The monomer–dimer gas on a two-dimensional net with coordination 4, 6 and 8

The infinite net has sites A, B, C and D in each cell (r₁,r₂). The bonds are A–A(0,1), A–B, A–B(0,−1), A–B(0,1), A–D(−1,0), B–C, B–C(0,−1), B–C(0,1), C–C(0,1), C–D, C–D(0,−1), C–D(0,1) and their translates, where a bare letter means cell 0. Dimers cover bonds, no two sharing a site, with activity z = 1/4. Bound the pressure p = lim (ln Z)/N per site.

Bounds are rounded outwards (lower ones down, upper ones up). Gaps and percentages come from the printed numbers.

By Heilmann–Lieb the matching polynomial's roots are real, with squares x ≤ 4(8 − 1) = 28. So p is the mean of g(x) = ½ ln(1 + (1/4)x), whose derivatives alternate in sign. By Godsil, ⟨xᵏ⟩ counts closed walks of length 2k on the tree of self-avoiding paths.

From A, the paths of 1, 2, … steps number 6, 28, 152, 726, 3422, and the closed walks of 2, 4, … steps 6, 6² + 5×5 + 3 = 64, 6³ + 2×6×28 + 5×5² + 3² + 152 = 838, then 12234 and 190956.
From B, the paths of 1, 2, … steps number 6, 36, 160, 780, 3526, and the closed walks of 2, 4, … steps 6, 6² + 3×5 + 3×7 = 72, 6³ + 2×6×36 + 3×5² + 3×7² + 160 = 1030, then 15992 and 260316.
From C, the paths of 1, 2, … steps number 8, 38, 190, 842, 3904, and the closed walks of 2, 4, … steps 8, 8² + 3×5 + 2×7 + 3×3 = 102, 8³ + 2×8×38 + 3×5² + 2×7² + 3×3² + 190 = 1510, then 23994 and 397000.
From D, the paths of 1, 2, … steps number 4, 26, 126, 624, 2808, and the closed walks of 2, 4, … steps 4, 4² + 5 + 3×7 = 42, 4³ + 2×4×26 + 5² + 3×7² + 126 = 570, then 8652 and 139452.
With six rings of 3 bonds per cell, the mean first departs from that on the tree of all non-reversing paths at k = 3: 996 − 6×6/4 = 987.

For k = 0, 1, …, the moments mₖ = ⟨xᵏ⟩ begin 1, 6, 70, 987, 15218, 246931, 4138987, 70931636. The means of (28 − x)xᵏ begin 22, 98, 973, 12418, 179173, 2775081.

A Gauss, Radau or Lobatto rule replaces the spectrum by a few weighted nodes with the same moments up to order K, fixing none, one or both ends of x's range as nodes. The others are the roots of a polynomial that is orthogonal under the weight which vanishes at those ends. The rule integrates a Hermite interpolant of g, whose remainder has one sign, so rules with a node at 0 give lower bounds and the others upper bounds.
K = 1: Lobatto gives (11/14) g(0) + (3/14) g(28), so p ≥ 0.222.
   Gauss gives g(6), so p ≤ 0.459.
K = 2: Radau gives (17/35) g(0) + (18/35) g(35/3), so p ≥ 0.351.
   Radau gives (242/259) g(49/11) + (17/259) g(28) ≈ 0.350 + 0.068, so p ≤ 0.418.
K = 3: Lobatto gives (843/1946) g(0) + 0.5462 g(139/14) + (73/3542) g(28) ≈ 0 + 0.341 + 0.021, so p ≥ 0.362.
   Gauss, from the roots of 34x² − 567x + 1022, gives 0.6861 g(2.056) + 0.3139 g(14.62) ≈ 0.1423 + 0.2414, so p ≤ 0.384.
K = 4: Radau, from the roots of 146x² − 3174x + 13013, gives 0.3219 g(0) + 0.4663 g(5.482) + 0.2118 g(16.26) ≈ 0 + 0.2012 + 0.1718, so p ≥ 0.3730.
   Radau, from the roots of 1686x² − 25406x + 38605, gives 0.639947 g(1.71462) + 0.35360 g(13.354) + 0.006454 g(28) ≈ 0.11415 + 0.25946 + 0.00671, so p ≤ 0.3804.
K = 5: Lobatto, from the roots of 7721x² − 156464x + 575103, gives 0.3000 g(0) + 0.455108 g(4.82395) + 0.242976 g(15.4408) + 0.001887 g(28) ≈ 0 + 0.18004 + 0.19208 + 0.00196, so p ≥ 0.3740.
   Gauss, from the roots of 29323x³ − 775762x² + 4919719x − 4156775, gives 0.50534 g(0.99523) + 0.337648 g(8.301) + 0.157016 g(17.16) ≈ 0.05614 + 0.18965 + 0.13078, so p ≤ 0.3766.

Gaps are relative to the last row's midpoint, p ≈ 0.376, and K = 9 is skipped.
K | p ≥ | p ≤ | gap/p
6 | 0.37532 | 0.37622 | 0.24%
7 | 0.37545 | 0.37577 | 0.085%
8 | 0.37560 | 0.37573 | 0.035%
10 | 0.375641 | 0.375658 | 0.0045%
These rules and 10 exact moments took 1 s. The Mayer series begins 3/4 − 35/32 + 329/128 − 7609/1024 ≈ −5.204, with growing terms. Over a range of z, K = 8 gives:
z | p ≥ | p ≤
1/16 | 0.143005 | 0.143006
1/8 | 0.239626 | 0.239633
1/4 | 0.37560 | 0.37573
1/2 | 0.5512 | 0.5524
1 | 0.7618 | 0.7679
5/2 | 1.080 | 1.108

The covered share of the sites is ρ = ⟨zx/(1 + zx)⟩. Its derivatives in x alternate too, and the rules without the top node are Padé approximants. These are the first few.
ρ ≤ 6z/(1 + 6z) = 0.6000
ρ ≥ 18z/(3 + 35z) ≥ 0.3829
ρ ≤ (204z + 1022z²)/(34 + 567z + 1022z²) ≤ 0.4794
ρ ≥ (876z + 8824z²)/(146 + 3174z + 13013z²) ≥ 0.4395
ρ ≤ (175938z + 2601962z² + 4156775z³)/(29323 + 775762z + 4919719z² + 4156775z³) ≤ 0.4559
K = 10 gives 0.45097 ≤ ρ ≤ 0.45113. The Bethe approximation, which ignores rings, gives p ≈ 0.37615, and that lies 0.13% of p above the upper bound.